Magnetization steps of spins 1 on a triangulated polyhedron with 10 vertices

All 10 sites have spin s = 1. H = Σ J Sᵢ·Sⱼ over 24 bonds:
J = 1 on the path 1–2–…–10, 1–4, 1–5, 2–4, 2–5, 2–7, 2–8, 3–8, 4–8, 4–10, 5–7, 5–10, 6–10, 7–9, 7–10, 8–10
Bound the lowest energy E(S) of each total spin. With M the total Sᶻ, which M are provably the ground state's in H − hM?

Bounds on E(S) are rounded outwards (lower ones down, upper ones up). Gaps, steps and percentages come from the printed numbers.

The polarized state has E(10) = 24×1 = 24. A magnon Σ uᵢS⁻ᵢ lowers this by ε if εuᵢ = Σⱼ J sⱼ(uᵢ − uⱼ). Here Σⱼ J sⱼ is 3 on {1,3,6,9} and 6 on {2,4,5,7,8,10}, which leads to ε(ε − 2)(ε − 3)(ε − 5)(ε − 6)(ε − 7)(ε − 8)²(ε² − 9ε + 16) = 0. The largest ε is 8 (2-fold). With each spin split into 2s spins 1/2, magnons are bosons whose hard cores and SᶻSᶻ repulsion (J > 0) only raise the energy, so E(10 − k) ≥ 24 − 8k, and ε is the saturation field. A mode with this ε has u = 1 on {2,10} and −1 on {4,7}, and 0 elsewhere.

For S = 4, split H − 4M into solvable pieces, whose minima add up to a lower bound. S(A) sums the spins on the sites A, and a ⊗ b → c gives the sizes of two spins and of their sum. M′ is a piece's own M:
  0.5 S₂·S(1,3) − M′ is least at 1 ⊗ 2 → 1: 0.5×(−3) − 1×1 = −2.5; likewise S₄·S(1,3), S₇·S(6,9) and S₁₀·S(6,9)
  0.5 S₅·S(1,6) − M′ is least at 1 ⊗ 2 → 1: 0.5×(−3) − 1×1 = −2.5; likewise S₈·S(3,9)
  0.25 S(2,5,7)² − 0.5M′ is least at spin 0: 0.25×0 − 0.5×0 = 0; likewise S(2,7,8)², S(4,5,10)² and S(4,8,10)²
  0.25 S(1,2,4,5)² − M′ is least at spin 1: 0.25×2 − 1×1 = −0.5; likewise S(2,3,4,8)², S(5,6,7,10)² and S(7,8,9,10)²
Bonds in several pieces get their full J: 2×0.5 = 1 on 1–2, 1–5, 2–4, 2–5, 2–7 (and bonds equivalent by symmetry). The pieces' fields total 4×1 = 4 on 1, 3, 6, 9; 3×1 + 2×0.5 = 4 on 2, 4, 5, 7, 8, 10. Subtract the squares' s(s+1) terms, 14. The sum is −4×2.5 − 2×2.5 − 4×0.5 − 14 = −31, so at M = S, E(S) ≥ −31 + 4S.

A moment bound minimizes ⟨H⟩ requiring only ⟨O†O⟩ ≥ 0 for spin polynomials O of a given degree (at degree 3, scalars and vectors on connected sites), and that S² acts as S(S+1) in the moments used. From degree 2 it also uses two facts about a sector's lowest state: ⟨[H, Sᵢ·Sⱼ×Sₖ]⟩ = 0, and ⟨[O, [H, O]]⟩ ≥ 0 for O = Σ c Sᵢ·Sⱼ. At S = 4 the sizes are 12 (<0.1 s), 192 (0.1 s) and 1495 (2 s) moments. Certified bounds on E(S), with the pieces retuned for each S:
S | multiplets | magnons ≥ | pieces ≥ | degree 1 ≥ | degree 2 ≥ | degree 3 ≥ | trial ≤
9 | 9 | 16.000 | 15.500 | 6.167 | 15.913 | 15.999 | 16.000
8 | 45 | 8.000 | 7.000 | −0.001 | 8.807 | 8.938 | 8.943
7 | 155 | 0.000 | 0.500 | −5.167 | 2.677 | 2.825 | 2.855
6 | 405 | −8.000 | −6.000 | −9.331 | −2.481 | −2.380 | −2.353
5 | 837 | −16.000 | −10.900 | −12.501 | −6.662 | −6.489 | −6.415
4 | 1398 | −24.000 | −15.000 | −15.001 | −9.878 | −9.653 | −9.544
3 | 1890 | −32.000 | −18.000 | −17.001 | −12.138 | −11.811 | −11.518
2 | 2025 | −40.000 | −20.000 | −18.496 | −13.590 | −13.262 | −13.111
1 | 1585 | −48.000 | −21.000 | −19.451 | −14.414 | −14.081 | −13.915
0 | 603 | −56.000 | −21.000 | −19.892 | −14.724 | −14.395 | −14.340

Relative to the spectrum's width, about 24 + 14.34 = 38.34, the worst gaps to the trial energies are 109% for magnons (at S = 0), 18% for pieces (at S = 1), 26% for degree 1 (at S = 9), 1.6% for degree 2 (at S = 3) and 0.76% for degree 3 (at S = 3).

M = S is lowest wherever its trial energy − hS is below the lower bound − hS′ of every other spin S′. That proves these steps below saturation:
  M = 0 between h = 0 and −14.081 + 14.34 = 0.259
  M = 1 between h = −13.915 + 14.395 = 0.48 and −13.262 + 13.915 = 0.653
  M = 2 between h = −13.111 + 14.081 = 0.97 and −11.811 + 13.111 = 1.3
  M = 3 between h = −11.518 + 13.262 = 1.744 and −9.653 + 11.518 = 1.865
  M = 4 between h = −9.544 + 11.811 = 2.267 and −6.489 + 9.544 = 3.055
  M = 5 between h = −6.415 + 9.653 = 3.238 and −2.38 + 6.415 = 4.035
  M = 6 between h = −2.353 + 6.489 = 4.136 and 2.825 + 2.353 = 5.178
  M = 7 between h = 2.855 + 2.38 = 5.235 and 8.938 − 2.855 = 6.083
  M = 8 between h = 8.943 − 2.825 = 6.118 and 16 − 8.943 = 7.057
  M = 9 between h = 16 − 8.938 = 7.062 and 24 − 16 = 8
The widest of these, at 3/5 of the full M, spans 13% of the saturation field.